A particle in a polyiamond of 42 triangles

·· ▲A ·· ▲B ▼C ▲D ▼E ▲F ··
▲G ▼H ▲I ▼J ▲K ▼L ▲M ▼N ▲O
▼P ▲Q ▼R ▲S ▼T ▲U ▼V ▲W ··
▲X ▼Y ▲Z ▼a ▲b ▼c ▲d ▼e ··
·· ▲f ▼g ▲h ▼i ▲j ▼k ▲l ··
▲m ▼n ·· ▼o ·· ·· ·· ▼p ··

These equilateral triangles of side 1 are joined along their common edges. Bound the lowest eigenvalue λ₁ of the continuum −∇² with hard walls. How fast do the bounds converge?

Bounds are rounded outwards (lower ones down, upper ones up), and the tabulated levels μ are rounded down. Gaps and errors come from the printed numbers.

The area is 21√3/2, so Faber–Krahn gives λ₁ ≥ 0.9990. Along the three lattice directions, chord lengths ℓ are at most (6, 5, 5) in K; (6, 5, 4) in L, S, T and a; (5, 5, 4) in I, J, M, U, b, c and i. Each chord costs at least π²/ℓ², |∇ψ|² is 2/3 of the three squared derivatives' sum, and no triangle, listed or not, has a smaller Σ1/ℓ² than the first, so λ₁ ≥ (2π²/3)(1/36 + 1/25 + 1/25) ≥ 0.7091.

Crouzeix–Raviart functions are linear on each triangle and match only at edge midpoints. Their lowest level μ obeys μu = 16u − 4s, where s sums u over the other edges of an edge's two triangles. By Collatz–Wielandt, the largest s/u for any positive u on the 51 inner edges bounds μ from below:

edge | u | s | s/u ≤
AH | 19 | 22 + 47 = 69 | 3.632
BC | 18 | 41 + 24 = 65 | 3.612
BJ | 41 | 18 + 62 + 71 = 151 | 3.683
CD | 24 | 18 + 23 + 48 = 89 | 3.709
DE | 23 | 24 + 48 + 12 = 84 | 3.653
DL | 48 | 24 + 23 + 72 + 59 = 178 | 3.709
EF | 12 | 23 + 19 = 42 | 3.500
FN | 19 | 12 + 41 + 17 = 70 | 3.685
GH | 22 | 19 + 16 + 47 = 82 | 3.728
GP | 16 | 22 + 37 = 59 | 3.688
HI | 47 | 19 + 22 + 62 + 72 = 175 | 3.724
IJ | 62 | 41 + 47 + 72 + 71 = 231 | 3.726
IR | 72 | 47 + 62 + 68 + 90 = 267 | 3.709
JK | 71 | 41 + 62 + 72 + 90 = 265 | 3.733
KL | 72 | 48 + 71 + 90 + 59 = 268 | 3.723
KT | 90 | 71 + 72 + 99 + 93 = 335 | 3.723
LM | 59 | 48 + 72 + 41 + 58 = 219 | 3.712
MN | 41 | 19 + 59 + 58 + 17 = 153 | 3.732
MV | 58 | 59 + 41 + 74 + 41 = 215 | 3.707
NO | 17 | 19 + 41 = 60 | 3.530
PQ | 37 | 16 + 68 + 53 = 137 | 3.703
QR | 68 | 72 + 37 + 53 + 90 = 252 | 3.706
QY | 53 | 37 + 68 + 31 + 60 = 196 | 3.699
RS | 90 | 72 + 68 + 99 + 96 = 335 | 3.723
ST | 99 | 90 + 90 + 96 + 93 = 369 | 3.728
Sa | 96 | 90 + 99 + 81 + 88 = 358 | 3.730
TU | 93 | 90 + 99 + 74 + 84 = 347 | 3.732
UV | 74 | 58 + 93 + 84 + 41 = 276 | 3.730
Uc | 84 | 93 + 74 + 82 + 64 = 313 | 3.727
VW | 41 | 58 + 74 + 20 = 152 | 3.708
We | 20 | 41 + 33 = 74 | 3.700
XY | 31 | 53 + 60 = 113 | 3.646
YZ | 60 | 53 + 31 + 81 + 58 = 223 | 3.717
Za | 81 | 96 + 60 + 58 + 88 = 302 | 3.729
Zg | 58 | 60 + 81 + 30 + 44 = 215 | 3.707
ab | 88 | 96 + 81 + 82 + 69 = 328 | 3.728
bc | 82 | 84 + 88 + 69 + 64 = 305 | 3.720
bi | 69 | 88 + 82 + 48 + 39 = 257 | 3.725
cd | 64 | 84 + 82 + 33 + 39 = 238 | 3.719
de | 33 | 20 + 64 + 39 = 123 | 3.728
dk | 39 | 64 + 33 + 27 + 20 = 144 | 3.693
fg | 30 | 58 + 9 + 44 = 111 | 3.700
fn | 9 | 30 + 3 = 33 | 3.667
gh | 44 | 58 + 30 + 48 + 25 = 161 | 3.660
hi | 48 | 69 + 44 + 25 + 39 = 177 | 3.688
ho | 25 | 44 + 48 = 92 | 3.680
ij | 39 | 69 + 48 + 27 = 144 | 3.693
jk | 27 | 39 + 39 + 20 = 98 | 3.630
kl | 20 | 39 + 27 + 6 = 72 | 3.600
lp | 6 | 20 | 3.334
mn | 3 | 9 | 3.000

So μ ≥ 16 − 4×265/71 = 76/71, from JK. Liu's bound 1/λ₁ ≤ 1/μ + (0.1893h)² allows for what such functions miss on triangles of side h. With h = 1 it gives λ₁ ≥ 1.030. From above, take a continuous piecewise linear ψ with these values on the lattice with h = 1/2, where dots lie on the wall:

         ·       ·   ·   ·   ·   ·
       ·   ·   ·   4   5   4   3   ·
     ·   2   ·   7  10   9   7   3   ·
   ·   4   7  10  14  14  11   6   2   ·
 ·   3   8  13  17  18  16  10   ·   ·   ·
   ·   6  12  17  20  19  15   7   ·
     ·   8  14  19  20  17  11   5   ·
   ·   3   9  14  17  16  12   6   ·
 ·   ·   ·   8  12  13  11   7   ·
       ·   3   6   7   6   5   2   ·
     ·   0   ·   2   ·   ·   ·   0   ·
   ·   0   ·   ·   ·           ·   ·
 ·   ·   ·       ·               ·

With Σψ² = 6968 and Σψψ′ = 19135 over neighbouring pairs, λ₁ ≤ 32(20904 − 19135)/(20904 + 19135) ≤ 1.414. On finer meshes, the same two methods give:

h | edges | μ | lower | upper | gap/upper | time
1/2 | 228 | 1.23656 | 1.2230 | 1.4021 | 13% | 20 ms
1/4 | 960 | 1.279067 | 1.27541 | 1.34263 | 5.0% | 40 ms
1/8 | 3936 | 1.296297 | 1.29535 | 1.32161 | 2.0% | 0.1 s
1/16 | 15936 | 1.30333 | 1.30309 | 1.31368 | 0.81% | 1.5 s (also bounding λ₂ to λ₅)

Given λ₂ ≥ 2.98 from the last mesh, Lehmann–Goerisch with 3761 quartic functions narrows this to 1.308335 ≤ λ₁ ≤ 1.308379.

Against λ₁ ≈ 1.30836, halving h divides the lower bound's error by 2.59, 2.53 and 2.47 in turn, and the upper bound's by 2.74, 2.59 and 2.49. The widest corners are 300°, where ψ grows as r^(3/5), so the factor should tend to 2^(6/5) = 2.30 rather than 4.